Counting the levels of a Jaffe halo

In the continuum in three dimensions, H = −½∇² + V(r) (ħ = 1, unit mass), with V(r) = −10 ln(1 + 1/r). For E = −0.5, −0.8 and −1.6, limit the number N(ℓ) of levels below E with angular momentum ℓ, and the total Σ(2ℓ + 1)N(ℓ).

Limits and their constants are rounded outwards to the digits shown (lower ones down, upper ones up), before being turned into whole counts. The tables' limits and the percentages come from the printed numbers.

In t = ln r, N(ℓ) counts the levels of −d²/dt² − q below −λ², where λ = ℓ + ½ and q = r²(E − V)/0.5. At E = −0.5, q = 20r² ln(1/r + 1) − r², which peaks at r ≈ 10 and vanishes at 19.5. As q ≤ 90.63 ≤ 10.5², only ℓ ≤ 9 can count (Hardy). Each nodal interval needs its own share of ∫q₊^p dt, where q₊ = max(q, 0) (Bargmann for p = 1, otherwise Glaser–Martin–Grosse–Thirring):
∫q₊ dt ≈ 164.84, times 1/2, gives N ≤ 82.42/λ
∫q₊² dt ≈ 10248, times 3/16, gives N ≤ 1922/λ³
∫q₊⁴ dt ≈ 5.8435×10⁷, times 945/8192, gives N ≤ 6741000/λ⁷
∫√q₊ dt ≈ 25.669, times 2/π, gives N ≤ 16.35, as V is monotonic (Calogero–Cohn)
Solvable wells in t, with y ∝ r^b, give both limits. Morse's c + A(2y − y²) has ⌈(√A − √(λ² − c))/|b| − ½⌉ levels. A negative count means none. Interval arithmetic proves:
(a) Aimed at ℓ = 6, y = r/10 allows q ≥ −10 + 100(2y − y²), so N ≥ ⌈9.500 − √(λ² + 10)⌉.
(b) Aimed at ℓ = 0, y = (r/10)^(5/4) allows q ≥ −0.11 + 90(2y − y²), so N ≥ ⌈7.089 − 4√(λ² + 0.11)/5⌉.
(c) Aimed at ℓ = 0, y = r/10 allows q ≤ 92(2y − y²), so N ≤ ⌈9.092 − λ⌉.
The table has the three integral limits that depend on λ, which are to be rounded down, and the lettered ones, which are to be rounded up. Then come the range that all the limits prove, Calogero and Cohn's included, and the true N from a validated node count.
ℓ | p=1 | p=2 | p=4 | (a) | (b) | (c) | proved | N
0 | 164.9 | 15400 | 863000000 | 6.29 | 6.60 | 8.60 | 7–9 | 8
1 | 54.95 | 570 | 395000 | 6.00 | 5.86 | 7.60 | 6–8 | 7
2 | 32.97 | 124 | 11100 | 5.46 | 5.07 | 6.60 | 6–7 | 6
3 | 23.6 | 44.9 | 1050 | 4.78 | 4.27 | 5.60 | 5–6 | 6
4 | 18.4 | 21.1 | 181 | 4.00 | 3.47 | 4.60 | 4–5 | 5
5 | 14.99 | 11.6 | 44.3 | 3.15 | 2.68 | 3.60 | 4 | 4
6 | 12.7 | 6.999 | 13.8 | 2.27 | 1.88 | 2.60 | 3 | 3
7 | 10.99 | 4.56 | 5.06 | 1.36 | 1.08 | 1.60 | 2 | 2
8 | 9.70 | 3.13 | 2.11 | 0.43 | 0.28 | 0.60 | 1 | 1
9 | 8.68 | 2.25 | 0.97 | −0.52 | −0.52 | −0.40 | 0 | 0
The total, 276, is bracketed by 7 + 18 + 30 + 35 + 36 + 44 + 39 + 30 + 17 = 256 and 9 + 24 + 35 + 42 + 45 + 44 + 39 + 30 + 17 = 285. For ℓ ≤ 9, Bargmann alone allows 1574, and all the integrals 693. Numerically, as λ rises from ½, N drops at λ ≈ 1.04, 2.34, 3.54, 4.69, 5.79, 6.88, 7.94 and 9.00. These have Σλ ≈ 41.22 and Σλ³ ≈ 1911, which are 50% and 99% of their Lieb–Thirring limits, 82.42 and 1922.

At E = −0.8, q = 20r² ln(1/r + 1) − 1.6r², which peaks at r ≈ 6.2 and vanishes at 12.0. As q ≤ 53.46 ≤ 7.5², only ℓ ≤ 6 can count. The integrals are about 94.412, 3472.6, 6906100 and 19.114, so N ≤ 47.21/λ, 651.2/λ³, 796700/λ⁷ and 12.17.
(a) Aimed at ℓ = 4, y = r/6.2 allows q ≥ −8.55 + 62(2y − y²), so N ≥ ⌈7.374 − √(λ² + 8.55)⌉.
(b) Aimed at ℓ = 0, y = (r/6.2)^(5/4) allows q ≥ −0.15 + 53(2y − y²), so N ≥ ⌈5.324 − 4√(λ² + 0.15)/5⌉.
(c) Aimed at ℓ = 0, y = r/6.2 allows q ≤ 54(2y − y²), so N ≤ ⌈6.849 − λ⌉.
ℓ | p=1 | p=2 | p=4 | (a) | (b) | (c) | proved | N
0 | 94.5 | 5210 | 102000000 | 4.40 | 4.81 | 6.35 | 5–7 | 6
1 | 31.5 | 193 | 46700 | 4.08 | 4.08 | 5.35 | 5–6 | 5
2 | 18.9 | 41.7 | 1310 | 3.52 | 3.30 | 4.35 | 4–5 | 4
3 | 13.5 | 15.2 | 124 | 2.81 | 2.50 | 3.35 | 3–4 | 3
4 | 10.5 | 7.15 | 21.4 | 2.007 | 1.71 | 2.35 | 3 | 3
5 | 8.59 | 3.92 | 5.24 | 1.14 | 0.91 | 1.35 | 2 | 2
6 | 7.27 | 2.38 | 1.63 | 0.24 | 0.11 | 0.35 | 1 | 1
The total, 124, is bracketed by 5 + 15 + 20 + 21 + 27 + 22 + 13 = 123 and 7 + 18 + 25 + 28 + 27 + 22 + 13 = 140.

At E = −1.6, q = 20r² ln(1/r + 1) − 3.2r², which peaks at r ≈ 3.1 and vanishes at 5.76. As q ≤ 23 ≤ 5.5², only ℓ ≤ 4 can count. The integrals are about 38.518, 610.46, 225080 and 11.905, so N ≤ 19.26/λ, 114.5/λ³, 25970/λ⁷ and 7.58.
(a) Aimed at ℓ = 3, y = r/3.1 allows q ≥ −8.21 + 31(2y − y²), so N ≥ ⌈5.067 − √(λ² + 8.21)⌉.
(b) Aimed at ℓ = 0, y = (r/3.1)^(5/4) allows q ≥ −0.19 + 23(2y − y²), so N ≥ ⌈3.336 − 4√(λ² + 0.19)/5⌉.
(c) Aimed at ℓ = 0, y = r/3.1 allows q ≤ 0.02 + 23(2y − y²), so N ≤ ⌈4.296 − √(λ² − 0.02)⌉.
ℓ | p=1 | p=2 | p=4 | (a) | (b) | (c) | proved | N
0 | 38.6 | 916 | 3330000 | 2.15 | 2.80 | 3.82 | 3–4 | 3
1 | 12.9 | 33.93 | 1520 | 1.83 | 2.08 | 2.81 | 3 | 3
2 | 7.71 | 7.33 | 42.6 | 1.26 | 1.30 | 1.81 | 2 | 2
3 | 5.51 | 2.68 | 4.04 | 0.54 | 0.51 | 0.80 | 1 | 1
4 | 4.28 | 1.26 | 0.70 | −0.27 | −0.29 | −0.20 | 0 | 0
The total, 29, is bracketed by 3 + 9 + 10 + 7 = 29 and 4 + 9 + 10 + 7 = 30.